A one-particle bond with moving nuclei: masses 60, 30 and 1 and charges 0.9, 0.9 and −1

In the 3D continuum (ħ = 1), three particles with masses 60, 30 and 1 and charges 0.9, 0.9 and −1 have
H = p₁²/120 + p₂²/60 + p₃²/2 + 0.81/r₁₂ − 0.9/r₁₃ − 0.9/r₂₃.
E is the bottom of the spectrum at zero total momentum.

Final and intermediate bounds are rounded outwards (lower ones down, upper ones up) unless uncertified, with their coefficients and those of P rounded in the safe direction. Gaps come from the printed bounds.

1. Trial states. Any state's mean energy bounds E from above. With R = r₁₂, take ψ² = Rⁿ exp(−r₁₃ − r₂₃ − (b − 1)R). Integrating out particle 3 leaves R the weight (3 + 3R + R²)Rⁿ⁺²e^(−bR), and a factor 1/r₁₃ replaces the bracket by 3 + 3R. Below, the integrals are in units of n!/bⁿ⁺¹. By parts, ψ = e^(−F) has ⟨pᵢ²⟩ = ⟨∇ᵢ²F⟩/2. With ⟨1/r₂₃⟩ = ⟨1/r₁₃⟩, that gives ⟨p₃²⟩ = ⟨1/r₁₃⟩ and ⟨p₁²⟩ = ⟨p₂²⟩ = ⟨2/r₁₃ + 2(b − 1)/R − n/R²⟩/4. The kinetic energy is T = 0.5125⟨1/r₁₃⟩ + (2(b − 1)⟨1/R⟩ − n⟨1/R²⟩)/160, and the net attraction is V = 1.8⟨1/r₁₃⟩ − 0.81⟨1/R⟩. The best dilation gives −V²/(4T). A scan up to n = 24 suggests the last of these:
n = 0, b = 1.2: the norm is 6/1.2² + 18/1.2³ + 24/1.2⁴ ≈ 26.1574, and ⟨1/r₁₃⟩ ≈ (6/1.2² + 18/1.2³)/26.1574 ≈ 0.55752 and ⟨1/R⟩ ≈ (3/1.2 + 6/1.2² + 6/1.2³)/26.1574 ≈ 0.38761.
So T ≤ 0.28670, V ≥ 0.68957 and E ≤ −0.68957²/(4·0.28670) ≤ −0.4146.
n = 3, b = 2.4: the norm is 60/2.4² + 360/2.4³ + 840/2.4⁴ ≈ 61.7766, and ⟨1/r₁₃⟩ ≈ (60/2.4² + 360/2.4³)/61.7766 ≈ 0.59016, ⟨1/R⟩ ≈ (12/2.4 + 60/2.4² + 120/2.4³)/61.7766 ≈ 0.39007 and ⟨1/R²⟩ ≈ (3 + 12/2.4 + 20/2.4²)/61.7766 ≈ 0.18570.
So T ≤ 0.30581, V ≥ 0.74633 and E ≤ −0.74633²/(4·0.30581) ≤ −0.4553.
n = 10, b = 5.2: the norm is 396/5.2² + 5148/5.2³ + 24024/5.2⁴ ≈ 84.11470, and ⟨1/r₁₃⟩ ≈ (396/5.2² + 5148/5.2³)/84.11470 ≈ 0.609375, ⟨1/R⟩ ≈ (33/5.2 + 396/5.2² + 1716/5.2³)/84.11470 ≈ 0.394643 and ⟨1/R²⟩ ≈ (3 + 33/5.2 + 132/5.2²)/84.11470 ≈ 0.169148.
So T ≤ 0.32246, V ≥ 0.77721 and E ≤ −0.77721²/(4·0.32246) ≤ −0.4683.

2. Fixed nuclei, from below. Dropping p₁² and p₂² can only lower E (Brattsev and Epstein). With r₁ and r₂ for r₁₃ and r₂₃, in units of length 10/9, E is at least 0.81 times the least value of ε + 0.9/R, where ε is the lowest level of h = −∇²/2 − 1/r₁ − 1/r₂ with centres R apart. Put ξ = (r₁ + r₂)/R, η = (r₂ − r₁)/R, x = η² and ψ = (ξ + c)^σ·e^(−pξ)P(x), with σ = 2R/(2p) − 1. Then hψ/ψ + 2p²/R² = (GP/P − f)/(2r₁r₂), where y = 1/(ξ + c),
f = σ[2pc + σ + 1 − 2(p(c² − 1) + cσ)y + (σ − 1)(c² − 1)y²] and GP = (1 − x)(p²P − 2P′ − 4xP″) + 4xP′.
By Barta's inequality, P > 0 and GP ≥ P·max f prove that h is at least −2p²/R². P comes from the power series, and a polynomial is nonnegative on [0, 1] if its coefficients' running sums are.
R = 1.4, p = 1.14: σ = 2.8/2.28 − 1 ≈ 0.22807, and c = 0.9 gives f ≤ 0.749 + 0.006y + 0.034y² ≤ 0.762 for 0 < y ≤ 1/1.9. P = 1 + 0.26x has GP − 0.762P = 0.0176 + 0.400176x − 0.337896x² ≥ 0. So R²ε ≥ −2.5992.
R = 2.6, p = 1.83: σ = 5.2/3.66 − 1 ≈ 0.42077, and c = 0.9 gives f ≤ 1.984 − 0.026y + 0.047y² ≤ 1.984 for 0 < y ≤ 1/1.9. P = 1 + 0.68x + 0.13x² has GP − 1.984P = 0.0049 + 0.099232x + 0.500185x² − 0.435357x³ ≥ 0. So R²ε ≥ −6.6978.
R = 5.8, p = 3.43: σ = 11.6/6.86 − 1 ≈ 0.69096, and c = 0.9 gives f ≤ 5.435 + 0.042y + 0.041y² ≤ 5.469 for 0 < y ≤ 1/1.9. P = 1 + 3.1x + 2.2x² + 0.7x³ has GP − 5.469P = 0.0959 − 0.04761x + 0.37979x² + 7.92435x³ − 8.23543x⁴ ≥ 0. So R²ε ≥ −23.5298.

3. Between those distances. R²ε is concave, since in units of R the operator R²h is linear in R. So it lies above its chords, and for U = ε + 0.9/R:
R ≤ 0.68: the united atom gives R²ε ≥ −2R², and U ≥ −0.677.
0.68 to 1.4: R²ε ≥ 0.656 − 2.326R, so U ≥ 0.656/R² − 1.426/R ≥ −0.775, with the minimum at R ≈ 0.920.
1.4 to 2.6: R²ε ≥ 2.183 − 3.416R, so U ≥ 2.183/R² − 2.516/R ≥ −0.725, with the minimum at R ≈ 1.74.
2.6 to 5.8: R²ε ≥ 6.978 − 5.26R, so U ≥ 6.978/R² − 4.36/R ≥ −0.682, with the minimum at R ≈ 3.20.
R ≥ 5.8: ε rises with R (Lieb and Simon), so U ≥ −23.5298/5.8² ≥ −0.700.
So E ≥ −0.81·0.775 ≥ −0.6278.

Result: −0.6278 ≤ E ≤ −0.4683. The gap is 34.1% of the trial state's total binding, 0.4683. The continuum starts with the atom of particles 1 and 3, at −(60/61)·0.9²/2 = −243/610. So the system is bound by at least 0.0699, against 0.0162 from n = 0. The exact fixed-nucleus curve, which guided each R and p, would give −0.531 as the lower bound (uncertified).

Second case. Three particles with masses 60, 30 and 1 and charges 1, 1 and −1 have
H = p₁²/120 + p₂²/60 + p₃²/2 + 1/r₁₂ − 1/r₁₃ − 1/r₂₃.

1. Trial states. The kinetic energy is T = 0.5125⟨1/r₁₃⟩ + (2(b − 1)⟨1/R⟩ − n⟨1/R²⟩)/160, and the net attraction is V = 2⟨1/r₁₃⟩ − ⟨1/R⟩. The best dilation gives −V²/(4T). A scan up to n = 24 suggests the last of these:
n = 0, b = 1.1: the norm is 6/1.1² + 18/1.1³ + 24/1.1⁴ ≈ 34.87467, and ⟨1/r₁₃⟩ ≈ (6/1.1² + 18/1.1³)/34.87467 ≈ 0.529965 and ⟨1/R⟩ ≈ (3/1.1 + 6/1.1² + 6/1.1³)/34.87467 ≈ 0.349647.
So T ≤ 0.27205, V ≥ 0.71028 and E ≤ −0.71028²/(4·0.27205) ≤ −0.4636.
n = 3, b = 2.3: the norm is 60/2.3² + 360/2.3³ + 840/2.3⁴ ≈ 70.9474, and ⟨1/r₁₃⟩ ≈ (60/2.3² + 360/2.3³)/70.9474 ≈ 0.57691, ⟨1/R⟩ ≈ (12/2.3 + 60/2.3² + 120/2.3³)/70.9474 ≈ 0.37242 and ⟨1/R²⟩ ≈ (3 + 12/2.3 + 20/2.3²)/70.9474 ≈ 0.16911.
So T ≤ 0.29855, V ≥ 0.78140 and E ≤ −0.78140²/(4·0.29855) ≤ −0.5112.
n = 11, b = 5.2: the norm is 468/5.2² + 6552/5.2³ + 32760/5.2⁴ ≈ 108.71074, and ⟨1/r₁₃⟩ ≈ (468/5.2² + 6552/5.2³)/108.71074 ≈ 0.587847, ⟨1/R⟩ ≈ (36/5.2 + 468/5.2² + 2184/5.2³)/108.71074 ≈ 0.365772 and ⟨1/R²⟩ ≈ (3 + 36/5.2 + 156/5.2²)/108.71074 ≈ 0.144349.
So T ≤ 0.31056, V ≥ 0.80992 and E ≤ −0.80992²/(4·0.31056) ≤ −0.5280.

2. Fixed nuclei, from below. With r₁ and r₂ for r₁₃ and r₂₃, E is at least the least value of ε + 1/R, where ε is the lowest level of h = −∇²/2 − 1/r₁ − 1/r₂ with centres R apart.
R = 1.6, p = 1.25: σ = 3.2/2.5 − 1 = 0.28, and c = 0.9 gives f ≤ 0.989 − 0.008y + 0.039y² ≤ 0.996 for 0 < y ≤ 1/1.9. P = 1 + 0.283x + 0.024x² has GP − 0.996P = 0.0005 + 0.0078195x + 0.0514085x² − 0.0375x³ ≥ 0. So R²ε ≥ −3.125.
R = 3.5, p = 2.3: σ = 7/4.6 − 1 ≈ 0.52174, and c = 0.9 gives f ≤ 2.954 − 0.033y + 0.048y² ≤ 2.954 for 0 < y ≤ 1/1.9. P = 1 + 1.16x + 0.36x² has GP − 2.954P = 0.016 + 0.05976x + 1.90456x² − 1.9044x³ ≥ 0. So R²ε ≥ −10.58.
R = 9, p = 4.99: σ = 18/9.98 − 1 ≈ 0.80361, and c = 0.92 gives f ≤ 8.828 + 0.044y + 0.025y² ≤ 8.858 for 0 < y ≤ 1/1.92. P = 1 + 8.021x + 12.65x² + 8.543x³ + 3.23x⁴ + 0.796x⁵ has GP − 8.858P = 0.0001 + 0.0995841x − 0.0811371x² − 0.0126047x³ + 0.0144287x⁴ + 19.9021886x⁵ − 19.8204796x⁶ ≥ 0. So R²ε ≥ −49.8002.

3. Between those distances. R²ε is concave, since in units of R the operator R²h is linear in R. So it lies above its chords, and for U = ε + 1/R:
R ≤ 0.73: the united atom gives R²ε ≥ −2R², and U ≥ −0.631.
0.73 to 1.6: R²ε ≥ 0.662 − 2.367R, so U ≥ 0.662/R² − 1.367/R ≥ −0.706, with the minimum at R ≈ 0.969.
1.6 to 3.5: R²ε ≥ 3.153 − 3.924R, so U ≥ 3.153/R² − 2.924/R ≥ −0.678, with the minimum at R ≈ 2.16.
3.5 to 9: R²ε ≥ 14.378 − 7.131R, so U ≥ 14.378/R² − 6.131/R ≥ −0.654, with the minimum at R ≈ 4.69.
R ≥ 9: ε rises with R (Lieb and Simon), so U ≥ −49.8002/9² ≥ −0.615.
So E ≥ −0.706.

Result: −0.706 ≤ E ≤ −0.5280. The gap is 33.7% of the trial state's total binding, 0.5280. The continuum starts with the atom of particles 1 and 3, at −(60/61)·1²/2 = −30/61. So the system is bound by at least 0.0361, which the state with n = 0 fails to prove. The exact fixed-nucleus curve would give −0.603 as the lower bound (uncertified).